Quantum energy of scalar vibrations on a three-dimensional net with coordination 5 and 6 at T = 1/4

The infinite net has sites A, B, C and D in each cell (r₁,r₂,r₃). The bonds are A–B, A–B(−1,0,0), A–C, A–C(0,0,−1), A–D(−1,−1,0), A–D(−1,−1,−1), B–C, B–D, B–D(0,0,−1), C–D, C–D(0,−1,0) and their translates, where a bare letter means cell 0. Each site has one displacement u, with mass 1 on A, D and 4 on B, C. Bonds have energy ½κ(u − u′)², with κ = 1 on every bond. With ħ and Boltzmann's constant 1, bound W, the excess of the quantum over the classical mean energy per mode.

Bounds are rounded outwards (lower ones down, upper ones up), and the gaps between them come from the printed numbers.

W is the mean of g = T(y coth y − 1), y = 2√x, over the eigenvalues x = ω² of D, the matrix of force constants with each row divided by the mass of its site. As a sum of 2Tx/(x + ν²) over Matsubara frequencies ν, g(x) has derivatives of alternating sign. The absolute entries of D map the site weights (4, 1, 1, 4) to (36, 11/2, 11/2, 36), at most 9 times as much, so x ≤ 9.

Each of the two sites A and D has four springs to mass 4 and two springs to mass 1, so Dᵢᵢ = 6 and (D²)ᵢᵢ = 6² + 4×1/4 + 2×1 = 39.
Each of the two sites B and C has one spring to mass 4 and four springs to mass 1, so Dᵢᵢ = 5/4 and (D²)ᵢᵢ = (5/4)² + 1/16 + 4×1/4 = 21/8.

For k = 0, 1, …, the moments mₖ = ⟨xᵏ⟩ begin 1, 29/8, 333/16, 4409/32, 61681/64, 891069/128, 3292713/64, 1547417/4. The means of (9 − x)xᵏ begin 43/8, 189/16, 1585/32, 17681/64, 219189/128, 1434195/128.

A Gauss, Radau or Lobatto rule replaces the spectrum by a few weighted nodes with the same moments up to order K, fixing none, one or both ends of x's range as nodes. The others are the roots of a polynomial that is orthogonal under the weight which vanishes at those ends. The rule integrates a Hermite interpolant of g, whose remainder has one sign, so rules with a node at 0 give lower bounds and the others upper bounds.
K = 1: Lobatto gives (43/72) g(0) + (29/72) g(9), so W ≥ 0.503.
   Gauss gives g(29/8), so W ≤ 0.703.
K = 2: Radau gives (491/1332) g(0) + (841/1332) g(333/58), so W ≥ 0.598.
   Radau gives 0.7902 g(189/86) + (491/2340) g(9) ≈ 0.3913 + 0.2623, so W ≤ 0.654.
K = 3: Lobatto gives 0.2842 g(0) + 0.5861 g(1585/378) + 0.1297 g(9) ≈ 0 + 0.454 + 0.162, so W ≥ 0.616.
   Gauss, from the roots of 982x² − 7979x + 8486, gives 0.57803 g(1.2585) + 0.42197 g(6.8668) ≈ 0.1871 + 0.4474, so W ≤ 0.635.
K = 4: Radau, from the roots of 16972x² − 160276x + 275123, gives 0.1721 g(0) + 0.47153 g(2.2550) + 0.356358 g(7.18851) ≈ 0 + 0.23791 + 0.38865, so W ≥ 0.6265.
   Radau, from the roots of 32434x² − 230359x + 207371, gives 0.5221 g(1.058) + 0.4157 g(6.045) + 0.06220 g(9) ≈ 0.1469 + 0.4072 + 0.0778, so W ≤ 0.6319.
K = 5: Lobatto, from the roots of 829484x² − 6701168x + 8699201, gives 0.1109 g(0) + 0.46143 g(1.6250) + 0.38230 g(6.4537) + 0.04532 g(9) ≈ 0 + 0.18236 + 0.39006 + 0.05665, so W ≥ 0.6290.
   Gauss, from the roots of 757636x³ − 10095864x² + 36178671x − 25415548, gives 0.47303 g(0.9244) + 0.29064 g(4.731) + 0.23633 g(7.670) ≈ 0.1191 + 0.2435 + 0.2682, so W ≤ 0.6308.

Gaps are relative to the last row's midpoint, W ≈ 0.630, and some odd K are skipped.
K | W ≥ | W ≤ | gap/W
6 | 0.63020 | 0.63062 | 0.067%
7 | 0.63031 | 0.63047 | 0.025%
8 | 0.630365 | 0.630420 | 0.0087%
10 | 0.6303941 | 0.6303988 | 0.00075%
12 | 0.63039676 | 0.63039733 | 9.0×10⁻⁵%
These rules and 16 exact moments took 0.1 s. The Wigner–Kirkwood series begins 29/24 − 37/20 + 4409/945 − 61681/4725 ≈ −9.030, with growing terms. At K = 8, knowing only x ≤ 18 gives W ≤ 0.630441, and having no ceiling W ≤ 0.630461, which multiply the gap by 1.4 and 1.7.

The derivatives of √x and ln x alternate too, so the K = 12 rules put the zero-point energy per mode at 0.86781 ≤ ⟨ω⟩/2 ≤ 0.86876. For the classical free energy T⟨ln(ω/T)⟩ they give only the upper bound 0.4557, since the lower rule has a node at ω = 0.